The 4fπ level of NeH¹⁰⁺ at R = 2 bohr

An electron in ℝ³ has H = −½Δ − 10/r_A − 1/r_B in atomic units, with A and B fixed 2 apart. In ξ = (r_A+r_B)/2 and η = (r_B−r_A)/2, 4fπ has axial angular momentum m = 1, no node in ξ and 2 nodes in η. We enclose the 4fπ eigenvalue E.

Bounds are rounded outwards (lower ones down, upper ones up). Gaps and percentages come from the printed numbers, unless stated otherwise.

At R = 0 the level is the 4f state of charge 11, at −121/32. 2pπ, 3dπ and 4fπ never cross, so at large R they end at −25/2 (n = 2 on A), −50/9 (n = 3 on A) and −25/8 (n = 4 on A), 4fπ with parabolic numbers n₁ = 0, n₂ = 2.

With E = −(1/2)p², 2r_Ar_B(H−E) splits into
X = −∂(ξ²−1)∂ + 1/(ξ²−1) + p²(ξ²−1) − 22ξ on ξ > 1 and Y = −∂(1−η²)∂ + 1/(1−η²) + p²(1−η²) − 18η on |η| < 1.
Let α be X's lowest eigenvalue, and β Y's third. Both grow with p, and they cancel at the p of 4fπ. So any p and λ with α ≥ λ ≥ −β prove E ≥ −(1/2)p², and the reverse inequalities prove the reverse.

For a lower bound take p = 2.76 and λ = −18.2, and put ν = 22/2p = 275/69 and x = 5.52(ξ−1). Expand in Laguerre functions, f = √x e^(−x/2) Σ cₖLₖ⁽¹⁾(x), whose squared norms go as the binomials C(k+1,1). X is the diagonal 11.04(k+1) − ν(ν−1) − 22, plus D†D with D = x d/dx + x/2 − 206/69, minus 2.76/(x+11.04). D†D is a sum of squares that link neighbouring k. The last term is −1/4 plus more squares, since f²x/(x+11.04) is the minimum of (f−d)² + xd²/11.04 over a second series d with coefficients dₖ. Dropping the squares that reach k ≥ 3 can only lower X + 18.2. It leaves a diagonal tail ≥ 28.2 and this form, exact in the proof and rounded here:
−4.909c₀² + 12.26c₁² + 51.51c₂² + (2.486c₀ + 2c₁)² + 2(1.486c₁ + 3c₂)² + 0.25(c₀ − d₀)² + 0.5(c₁ − d₁)² + 0.75(c₂ − d₂)² + 0.04529(d₀ − d₁)² + 0.1359(d₁ − d₂)².
Gaussian elimination, here and below on the exact form, gives the pivots 0.295 (d₀), 1.31 (c₀), 0.673 (d₁), 2.09 (c₁), 0.856 (d₂), 32.0 (c₂). Each negative one counts an eigenvalue under λ, and with no negative pivot, α ≥ −18.2.

On series Σ (2l+1)uₗPₗ⁽¹⁾(η) of associated Legendre functions, Y − 18.2 has the form Σ C(l+1,2)[(2l+1)(l²+l−36.2)uₗ² + 18(l+2)(uₗ−uₗ₊₁)² + 7.6176(l+2)(l+3)(uₗ−uₗ₊₂)²/(2l+3)]. Dropping the squares that reach l ≥ 9 leaves a tail ≥ 53.8 and this symmetric 8×8 band matrix:
l | diagonal | to l+1 | to l+2 | pivot
1 | −30.32 | −54 | −18.28 | −30.3
2 | −117.7 | −216 | −65.29 | −21.5
3 | −89.77 | −540 | −152.4 | 1485
4 | 518.1 | −1080 | −290.9 | 716
5 | 2592 | −1890 | −492.2 | 952
6 | 7556 | −3024 | −767.9 | 1745
7 | 16368 | −4536 | – | 5873
8 | 27213 | – | – | 19909
With 2 negative pivots, β ≥ 18.2 and E ≥ −(1/2)(2.76)² ≥ −3.809.

For an upper bound keep every square, but set the coefficients with k ≥ 3 or l ≥ 9 to zero, which can only raise α and β. At p = 2.74, λ = −18.3 and ν = 550/137, X + 18.3 gives
−5.092c₀² + 11.74c₁² + 50.48c₂² + (2.515c₀ + 2c₁)² + 2(1.515c₁ + 3c₂)² + 3(0.5146c₂)² + 0.25(c₀ − d₀)² + 0.5(c₁ − d₁)² + 0.75(c₂ − d₂)² + 0.04562(d₀ − d₁)² + 0.1369(d₁ − d₂)² + 0.2737d₂²,
which is about −16 at (d₀, c₀, d₁, c₁, d₂, c₂) = (20, 26, −3, −7, 0, 1), so α < −18.3. Y − 18.3 gives Σ C(l+1,2)[(2l+1)(l²+l−36.3)uₗ² + 18(l+2)(uₗ−uₗ₊₁)² + 7.5076(l+2)(l+3)(uₗ−uₗ₊₂)²/(2l+3)]:
l | diagonal | to l+1 | to l+2 | pivot
1 | −30.88 | −54 | −18.02 | −30.9
2 | −120.1 | −216 | −64.35 | −25.7
3 | −96.43 | −540 | −150.2 | 1237
4 | 504.0 | −1080 | −286.7 | 660
5 | 2566 | −1890 | −485.1 | 749
6 | 7514 | −3024 | −756.8 | −67.6
7 | 17432 | −4536 | – | 323918
8 | 35186 | – | – | 36998
With 3 negative pivots, β < 18.3 and E < −3.753.

Keeping N Laguerre and L Legendre terms, and tuning p, gives these bounds on E. The spreads are the distances between the two bounds on α, and on β, at the true p.
N | L | α spread | β spread | lower | upper | gap/(−E) | time
0 | 0 | – | – | −26.4 | none | – | 7 ms
2 | 4 | 0.3 | 8 | −6.49 | −3.34 | 83% | 8 ms
2 | 6 | 0.3 | 1 | −4.05 | −3.74 | 8.2% | 8 ms
3 | 8 | 0.0007 | 0.01 | −3.7856 | −3.7828 | 0.074% | 8 ms
3 | 10 | 0.0007 | 3×10⁻⁵ | −3.78314 | −3.78297 | 0.0045% | 10 ms
4 | 10 | 1×10⁻⁶ | 3×10⁻⁵ | −3.7830290 | −3.7830224 | 0.00017% | 9 ms
4 | 12 | 1×10⁻⁶ | 2×10⁻⁸ | −3.78302294 | −3.78302264 | 7.9×10⁻⁶% | 9 ms
The first row, with no squares, solves 4p + 11/p − 121/p² = 28.25. With long cuts but one whole group of squares omitted, the bound is −10.4 without 18(1−η) (175% too low), −5.89 without p²(1−η²) (56% too low), −4.66 without D†D (23% too low) and −3.795 without the differences of the dₖ (0.32% too low).

Uncertified, the eigenfunctions of X and Y for 4fπ have ⟨ξ⟩ = 1.588, ⟨ξ²⟩ = 2.667, ⟨η⟩ = −0.060 and ⟨η²⟩ = 0.316. So ⟨1/r_A⟩ = (1.588 − 0.060)/(2.667 − 0.316) = 0.650, ⟨1/r_B⟩ = (1.588 + 0.060)/(2.667 − 0.316) = 0.701. Their unrounded values give ⟨−½Δ⟩ = 3.41 and, by the virial theorem, dE/dR = 0.18.

Changing the number of ξ nodes from 0, cuts that reach a gap of 0.01% before rounding give:
level | ξ, η nodes | p | N | L | E
4fπ | 0, 2 | 2.8 | 3 | 9 | [−3.7833, −3.7829]
5fπ | 1, 2 | 2.2 | 5 | 9 | [−2.4111, −2.4110]
6fπ | 2, 2 | 1.8 | 6 | 8 | [−1.6729, −1.6726]
7fπ | 3, 2 | 1.6 | 7 | 8 | [−1.2289, −1.2287]
8fπ | 4, 2 | 1.4 | 11 | 8 | [−0.94097, −0.94093]
Written as −121/(2(n−δ)²), their midpoints have the quantum defects δ ≈ 0.001, −0.009, −0.014, −0.017 and −0.019.